Two strictly correlated electrons in a dome-shaped dot with a Gaussian core

In the continuous plane, two electrons have a density ρ that is the sum of a part ∝ exp(−r²), holding 0.5, and a part ∝ (1 − r²/100)² for r < 10, holding 1.5. Pairs at distance d repel with w = 1/d. V is the least mean repulsion of any plan, a joint distribution of the two positions with density ρ.

Bounds on the repulsion are rounded outwards (lower ones down, upper ones up). Gaps come from the printed numbers.

The distance is at most r₁ + r₂, with equality on opposite sides of the centre. Its mean is therefore at most ∫rρ ≈ 0.5·0.8862 + 1.5·(32/7) ≈ 7.300, and as w is falling and convex, V ≥ w(∫rρ) ≥ 0.136. Placing the second electron at −r₁ gives V ≤ ∫ρ/(4r) ≤ 0.342. Convexity also makes it best to match small radii with large ones, since swapping partners brings two distances closer together whenever one pair has both larger radii. With N(r) the mean number within r, the optimal plan has N(r₁) = t and N(r₂) = 2 − t, for t uniform in (0, 1). The two radii meet at r = 3.56.

To bound its energy, cut t into K equal slices. Since w is convex, a pair's mean repulsion in a slice is at least w at its mean distance (Jensen), and at most the chord of w there, drawn across all distances that the positions' ranges allow (w at the least, if they are unbounded). For K = 5, with the chords from unrounded radii:
t | inner radius | outer radius | mean distance | repulsion ≥ | ≤
0 to 0.2 | 0 to 0.668 | 6.99 to ∞ | 0.427 + 7.83 | 0.1211 | 0.1430
0.2 to 0.4 | 0.668 to 1.09 | 5.97 to 6.99 | 0.8739 + 6.456 | 0.1364 | 0.1378
0.4 to 0.6 | 1.09 to 1.71 | 5.13 to 5.97 | 1.37 + 5.54 | 0.1447 | 0.1464
0.6 to 0.8 | 1.71 to 2.68 | 4.35 to 5.13 | 2.185 + 4.737 | 0.1444 | 0.1469
0.8 to 1 | 2.68 to 3.56 | 3.56 to 4.35 | 3.129 + 3.955 | 0.1411 | 0.1432

Averaging over the slices, with the last upper bound standing for V in gap/V:
K | V ≥ | V ≤ | gap/V | time
1 | 0.136 | 0.282 | 106% | <0.01 s
2 | 0.137 | 0.170 | 24% | <0.01 s
5 | 0.13754 | 0.14346 | 4.3% | 0.01 s
20 | 0.13766 | 0.13824 | 0.42% | 0.03 s
100 | 0.137674 | 0.137722 | 0.035% | 0.2 s
500 | 0.1376752 | 0.1376797 | 0.0033% | 0.6 s

The dual certificate is the Kantorovich potential u, with u′(r) = w′(r + f), where f is the partner's radius, and u(∞) = 0. Then u(r₁) + u(r₂) − w(d) is greatest on the plan, where it equals 0.276, so V = ∫ρu − 0.276. Uncertified values:
r | N(r) | f | w(r + f) | u(r) | u(f)
0.14 | 0.011 | 8.99 | 0.110 | 0.275 | 0.111
0.31 | 0.050 | 8.23 | 0.117 | 0.273 | 0.121
0.56 | 0.149 | 7.33 | 0.127 | 0.269 | 0.134
0.87 | 0.299 | 6.45 | 0.137 | 0.263 | 0.150
1.2 | 0.445 | 5.77 | 0.143 | 0.257 | 0.163
1.7 | 0.599 | 5.14 | 0.146 | 0.246 | 0.176
2.4 | 0.743 | 4.57 | 0.143 | 0.232 | 0.188
3.1 | 0.892 | 3.99 | 0.141 | 0.218 | 0.200
3.8 | 1.060 | 3.30 | 0.141 | 0.204 | 0.213
4.7 | 1.291 | 2.23 | 0.144 | 0.185 | 0.235
6 | 1.607 | 1.07 | 0.141 | 0.158 | 0.260
7.3 | 1.847 | 0.569 | 0.127 | 0.135 | 0.269